Quantum bond vibrations in a C₁₈H₁₄⁻ skeleton with one six-membered ring and two seven-membered rings

In a Su–Schrieffer–Heeger model without Coulomb terms, 19 π electrons in all, each of spin ½, move on 18 carbon atoms, bonded along 1–2–3–4–5–6–7–8–9–10–11–12–1, 3–9, 8–13–14–15–16–17–18–13. The one-electron matrix h has −t on each of the 20 bonds, and each t is the coordinate of its own untruncated oscillator, with the potential (t − 1)²/κ and the quantum ω. In units of an unstrained bond's hopping, κ = 0.5 and ω = 0.1. Enclose the ground energy E, counted from the free oscillators' zero-point energy.

Bounds are rounded outwards (lower ones down, upper ones up), and both terms of a bond's energy are rounded so as to lower it. The tables' gaps come from the printed numbers.

At t = 1, det(x + h) = x(x − 1)(x + 1)(x² − 3)(x¹³ − 16x¹¹ + 97x⁹ − 281x⁷ − 4x⁶ + 405x⁵ + 26x⁴ − 275x³ − 42x² + 69x + 18). The occupied Hückel levels are −2.392, −2.061, −1.732, −1.545, −1.320, −1.162, −1.000, −0.817, 0, 0.307, the last singly, which before rounding give −23.750. A Lewis structure that doubles 1–12, 2–3, 4–5, 6–7, 8–9, 10–11, 13–18, 14–15, at t = 1.5, gives E ≤ −8·2.5 = −20.

At any geometry the electrons' energy is at least −tr|X| + μ, with X = h − μ, and tr|X| ≤ tr(A + XA⁻¹X)/2 for every matrix A > 0. That is quadratic in the t's, so H lies above a set of softened harmonic oscillators. For μ = 0 and a diagonal A, each atom adds −A/2. A bond gains −ct², with c the mean of 1/A on its two atoms, and its ground energy is −c/(1 − κc) + (ω/2)(√(1 − κc) − 1).
A = 2, as in McClelland's bound, gives E ≥ −18·1 − 20(0.6667 + 0.0067) = −31.468. Better, take A = 1.9 on the 14 atoms with two bonds and 2.3 on the four atoms with three bonds:
eleven bonds of type 2–2: c = 10/19, 1 − κc = 14/19, energy −0.7143 − 0.0071
six bonds of type 2–3: c = 210/437, 1 − κc = 332/437, energy −0.6326 − 0.0065
three bonds of type 3–3: c = 10/23, 1 − κc = 18/23, energy −0.5556 − 0.0058
So E ≥ −(14·1.9 + 4·2.3)/2 − 11·0.7214 − 6·0.6391 − 3·0.5614 = −31.3542.

From above, relaxing the bonds to t = 1 + κp, with p the bond order, moves the levels to −3.04, −2.69, −2.27, −2.02, −1.69, −1.51, −1.34, −1.08, −1e-5, 0.37, at an elastic cost of 3.593. From the unrounded levels, that determinant gives E ≤ −27.337, and mixing in states with one phonon and one electron–hole pair gives E ≤ −27.400 (40 ms). The tables give upper minus lower bound relative to the upper bound's gain over Hückel, here 3.650. The choice A = |X|, with μ at the Fermi level, makes the inequality exact at one geometry, but here μ lies on the half-filled level, so |X| is singular. The first two rows are worked above, and the last bound is a separate certificate with a full matrix A.
A | E ≥ | gap
a number | −31.468 | 111%
by number of bonds | −31.3542 | 108%
optimized (20 ms) | −27.750 | 9.6%

The optimized A leaves frequencies of 0.43 to 0.87 times ω. Against the determinant it loses 0.413, 30% of that in the potential's minimum and 70% in zero-point energy, while the phonon admixture gains 0.063. Uncertified:
bonds | relaxed t | mean t in the lower bound
1–2, 4–5, 11–12 | 1.32 | 1.32
1–12, 10–11, 13–14, 13–18 | 1.30 | 1.30
2–3, 3–4 | 1.29 | 1.28
3–9 | 1.17 | 1.18
5–6 | 1.30 | 1.29
6–7 | 1.33 | 1.33
7–8 | 1.28 | 1.28
8–9 | 1.27 | 1.26
8–13 | 1.20 | 1.20
9–10 | 1.31 | 1.30
14–15, 17–18 | 1.34 | 1.34
15–16, 16–17 | 1.33 | 1.32

one change | range of relaxed t | E ≥, optimized A | E ≤ | gap
ω = 0.03 | as above | −27.529 | −27.358 | 4.7%
ω = 0.3 | as above | −28.268 | −27.499 | 21%
ω = 0.5 | as above | −28.722 | −27.577 | 30%
ω = 1 | as above | −29.732 | −27.728 | 50%
κ = 0.1 | 1.04 to 1.07 | −24.594 | −24.482 | 15%
κ = 0.2 | 1.07 to 1.14 | −25.391 | −25.213 | 12%
κ = 0.3 | 1.11 to 1.21 | −26.181 | −25.943 | 11%
κ = 1.2 | 1.33 to 1.92 | −33.266 | −32.499 | 8.8%
κ = 1.5 | 1.37 to 2.22 | −35.680 | −34.713 | 8.8%